Certified correlations of a spin-(1, ½, ½, ½) Heisenberg strip with four sites, one square, three pentagons and one pendant spin per cell

Each cell n ∈ ℤ has spins aₙ, bₙ, cₙ and dₙ of lengths 1, ½, ½ and ½ (ħ = 1), and

H = Σₙ [aₙ·bₙ + aₙ·dₙ + aₙ·aₙ₊₁ + cₙ·aₙ₊₁ + cₙ·cₙ₊₁ + dₙ·cₙ₊₁].

Bound the mean of O = aₙ·aₙ₊₁, averaged over n, in every ground state, and then other correlations.

Bounds, including those on probabilities, are rounded outwards (lower ones down, upper ones up). Widths and probabilities come from the printed bounds.

The spectrum of O runs from −2 to 1. A matrix-product state of bond dimension χ = 48 has energy at most U = −3.3799 per cell. A ground state of H is a trial state for H + tΣₙO, so if that operator's energy is at least L(t), then t⟨O⟩ ≥ L(t) − U.

For t = −1, that operator is the sum of the translates of

K = a₂·b₂ + a₂·d₂ + 0.6 c₁·a₂ + 0.4 c₂·a₃ + c₁·c₂ + d₁·c₂.

The lowest sectors of K begin at −3.065 for total spin ½, −3.272 for 3/2 and −2.102 for 5/2. So ⟨O⟩ ≤ (−3.272 + 3.3799)/(−1) ≤ −0.107.

Averaged over translations, any state's density matrix on the consecutive sites a₁, b₁, c₁, d₁, a₂, b₂, c₂, d₂, a₃ (written a₁…a₃) has equal marginals on its first and last five spins. Minimizing the energy over all such matrices, at round values of t picked with hindsight from the optimization below, gives:

t | L(t) | ⟨O⟩
−1 | −2.970 | ≤ −0.409
−0.5 | −3.173 | ≤ −0.413
−0.2 | −3.4375 | ≤ 0.288
2 | −6.233 | ≥ −1.427
5 | −10.471 | ≥ −1.419
10 | −17.771 | ≥ −1.440

With t optimized for each side, and shown rounded, the interval closes as follows. A longer cluster gave a lower L(0) and is left out. Each row rests on separate certificates, which are not printed. Widths are fractions of the operator's spectral range.

best cluster tried of each length, by L(0) | L(0) | best t (lower, upper) | ⟨O⟩ | width | time
c₁…a₃ | −3.901 | 4.1, −0.833 | −1.956 to −0.293 | 55% | 0.2 s
b₁…a₃ | −3.881 | 4.05, −0.775 | −1.956 to −0.372 | 53% | 0.3 s
a₁…a₃ | −3.648 | 3.44, −0.698 | −1.415 to −0.472 | 31% | 0.8 s

Without any U, a₁…a₃ allows −1.501 to 1; with U = −2.49999 (χ = 1), −1.501 to 0.326; with U = −3.017 (χ = 2), −1.476 to −0.051; with U = −3.21 (χ = 4), −1.451 to −0.250; with U = −3.294 (χ = 8), −1.436 to −0.355.

The same method bounds other means. The last two columns, from the density matrix that gives L(0) and from the trial state, are uncertified.

operator | spectral range | proved on a₁…a₃ | width | at L(0) | trial state
aₙ·bₙ | 1.5 | −0.990 to −0.325 | 44% | −0.773 | −0.767
aₙ·dₙ | 1.5 | −0.977 to −0.015 | 64% | −0.670 | −0.690
aₙ·aₙ₊₁ | 3 | −1.415 to −0.472 | 31% | −1.100 | −0.947
cₙ·aₙ₊₁ | 1.5 | −0.879 to 0.223 | 73% | −0.446 | −0.561
cₙ·cₙ₊₁ | 1 | −0.75 to −0.097 | 65% | −0.506 | −0.316
dₙ·cₙ₊₁ | 1 | −0.610 to 0.249 | 86% | −0.152 | −0.099
bₙ·cₙ | 1 | −0.458 to 0.175 | 63% | −0.113 | −0.141
cₙ·dₙ | 1 | −0.409 to 0.224 | 63% | 0.002 | −0.055
dₙ·aₙ₊₁ | 1.5 | −0.247 to 0.5 | 50% | 0.327 | 0.297

These averages over n have consequences. The spins aₙ and bₙ add up to ½ with mean probability 55.0 to 99.4%. The spins aₙ and dₙ add up to ½ with mean probability 34.3 to 98.5%. The spins cₙ and aₙ₊₁ add up to ½ with mean probability 18.4 to 92.0%. The signs of ⟨cₙ·aₙ₊₁⟩, ⟨dₙ·cₙ₊₁⟩, ⟨bₙ·cₙ⟩, ⟨cₙ·dₙ⟩ and ⟨dₙ·aₙ₊₁⟩ stay open.